A wire network of eight cells at flux 1/2 per square

1 1 · ·
1 2 3 4
1 5 5 6
7 8 · ·

Equal digits mark the unit squares of one cell, and thin wires follow the cells' outlines. With f = 1/2 flux quanta per square, bound the lowest eigenvalue λ of (−i d/ds − a)², where a is the vector potential along a wire and junctions are Kirchhoff. In a superconductor, λ sets the Little–Parks shift of Tc.

Bounds are rounded outwards (lower ones down, upper ones up). Percentages come from the printed bounds.

From the picture's lower left corner, the junctions are at A(2, 3), B(3, 3), C(1, 2), D(2, 2), E(3, 2), F(4, 2), G(0, 1), H(1, 1), I(2, 1), J(3, 1), K(1, 0). A ring of length P whose flux is δ from an integer costs at least (2πδ/P)². Share out each wire's kinetic energy among rings:

cells enclosed | wires | P | flux | level | share | share×level ≥
4 | BE BF EF | 4 | 1/2 | π²/16 | 1/4 | 0.1542
6 | EF EJ FJ | 4 | 1/2 | π²/16 | 1/4 | 0.1542
7 | GH GK HK | 4 | 1/2 | π²/16 | 1/4 | 0.1542
8 | HI HK IK | 4 | 1/2 | π²/16 | 1/4 | 0.1542
1, 2 | AD AG CD CH GH | 10 | 5/2 | π²/100 | 1/2 | 0.0493
2, 5 | AC AD CH DE EJ HI IJ | 8 | 3/2 | π²/64 | 1/4 | 0.0385
1, 2, 5 | AD AG DE EJ GH HI IJ | 12 | 7/2 | π²/144 | 1/4 | 0.0171
2, 3, 4 | AB AC BF CD DE EF | 8 | 3/2 | π²/64 | 1/2 | 0.0771
1, 2, 3, 5, 7 | AB AG BE EJ GK HI HK IJ | 14 | 9/2 | π²/196 | 1/4 | 0.0125
2, 3, 4, 5, 6, 8 | AB AC BF CH FJ HK IJ IK | 12 | 7/2 | π²/144 | 1/4 | 0.0171

No wire's shares may exceed 1 in all, and each wire collects share×level from every ring through it. The phase θ is for later.

wire | cells beside it | ℓ | θ = 2πf∫x dy | share used | cost per probability
AB | 3 | 1 | 0 | 1 | 0.0771 + 0.0125 + 0.0171 = 0.1067
AC | 1, 2 | 2 | −π | 1 | 0.0385 + 0.0771 + 0.0171 = 0.1327
AD | 2, 3 | 1 | −2π | 1 | 0.0493 + 0.0385 + 0.0171 = 0.1049
AG | 1 | 6 | 2π | 1 | 0.0493 + 0.0171 + 0.0125 = 0.0789
BE | 3, 4 | 1 | −3π | 1/2 | 0.1542 + 0.0125 = 0.1667
BF | 4 | 2 | −4π | 1 | 0.1542 + 0.0771 + 0.0171 = 0.2484
CD | 2, 5 | 1 | 0 | 1 | 0.0493 + 0.0771 = 0.1264
CH | 1, 5 | 1 | −π | 1 | 0.0493 + 0.0385 + 0.0171 = 0.1049
DE | 3, 5 | 1 | 0 | 1 | 0.0385 + 0.0171 + 0.0771 = 0.1327
EF | 4, 6 | 1 | 0 | 1 | 0.1542 + 0.1542 + 0.0771 = 0.3855
EJ | 5, 6 | 1 | −3π | 1 | 0.1542 + 0.0385 + 0.0171 + 0.0125 = 0.2223
FJ | 6 | 2 | −4π | 1/2 | 0.1542 + 0.0171 = 0.1713
GH | 1, 7 | 1 | 0 | 1 | 0.1542 + 0.0493 + 0.0171 = 0.2206
GK | 7 | 2 | 0 | 1/2 | 0.1542 + 0.0125 = 0.1667
HI | 5, 8 | 1 | 0 | 1 | 0.1542 + 0.0385 + 0.0171 + 0.0125 = 0.2223
HK | 7, 8 | 1 | −π | 1 | 0.1542 + 0.1542 + 0.0125 + 0.0171 = 0.3380
IJ | 5 | 1 | 0 | 1 | 0.0385 + 0.0171 + 0.0125 + 0.0171 = 0.0852
IK | 8 | 2 | −2π | 1/2 | 0.1542 + 0.0171 = 0.1713

The cheapest wire bounds the whole, so λ ≥ 0.0789, set by AG. From above, London's trial state has constant modulus. If its phase winds (2, 0, 1, 0, 1, 1, 1, 0) times around the cells, its loop currents 2πj obey Kirchhoff's equations, with lengths as resistances and winding − flux as the source:

10j₁ − 2j₂ − j₅ − j₇ = 2 − 2
−2j₁ + 4j₂ − j₃ − j₅ = −1/2
−j₂ + 4j₃ − j₄ − j₅ = 1 − 1/2
−j₃ + 4j₄ − j₆ = −1/2
−j₁ − j₂ − j₃ + 6j₅ − j₆ − j₈ = 1 − 1
−j₄ − j₅ + 4j₆ = 1 − 1/2
−j₁ + 4j₇ − j₈ = 1 − 1/2
−j₅ − j₇ + 4j₈ = −1/2

Thus j ≈ (−0.0148, −0.1166, 0.0731, −0.0812, −0.0100, 0.1022, 0.0954, −0.1036), and Σj×(right side) ≈ 0.2861. Times 4π², over the total length 28, this gives λ ≤ 0.4034. The windings (2, 0, 1, 0, 1, 1, 0, 1) give the next-lowest value, 0.4208.

Solving on each wire gives an exact count. The levels below k² number Σ⌊kℓ/π⌋ plus the negative pivots of the Hermitian matrix with diagonal Σ cot kℓ and off-diagonals −Σexp(iθ)/sin kℓ.

Here every kℓ is below π, so only the pivots count.

k | pivots, A to K | count
0.3993 | 4.63, 4.28, 5.15, 4.75, 7.17, 3.33, 1.36, 2.55, 3.11, 1.59, 0.033 | 0
0.3994 | 4.63, 4.28, 5.15, 4.74, 7.17, 3.33, 1.35, 2.53, 3.09, 1.56, −0.090 | 1

The count gives 0.159440 ≤ λ ≤ 0.159521. The rings reach 49% of that upper bound, and London's exceeds it by 153%.

The three methods at this and other fields:

flux f | rings' bound, best shares | λ | London's bound | windings
1/16 | 0.0298 | 0.0517 to 0.0518 | 0.0550 | (0, 0, 0, 0, 0, 0, 0, 0)
1/8 | 0.0517 | 0.0976 to 0.0977 | 0.116 | (1, 0, 0, 0, 0, 0, 0, 0)
3/16 | 0.0545 | 0.109 to 0.110 | 0.155 | (1, 0, 0, 0, 1, 0, 0, 0)
1/4 | 0.0633 | 0.134 to 0.135 | 0.216 | (1, 0, 0, 0, 1, 0, 0, 0)
3/8 | 0.0730 | 0.162 to 0.163 | 0.389 | (2, 0, 0, 1, 1, 0, 0, 0)
1/2 | 0.0833 | 0.159440 to 0.159521 | 0.404 | (2, 0, 1, 0, 1, 1, 1, 0)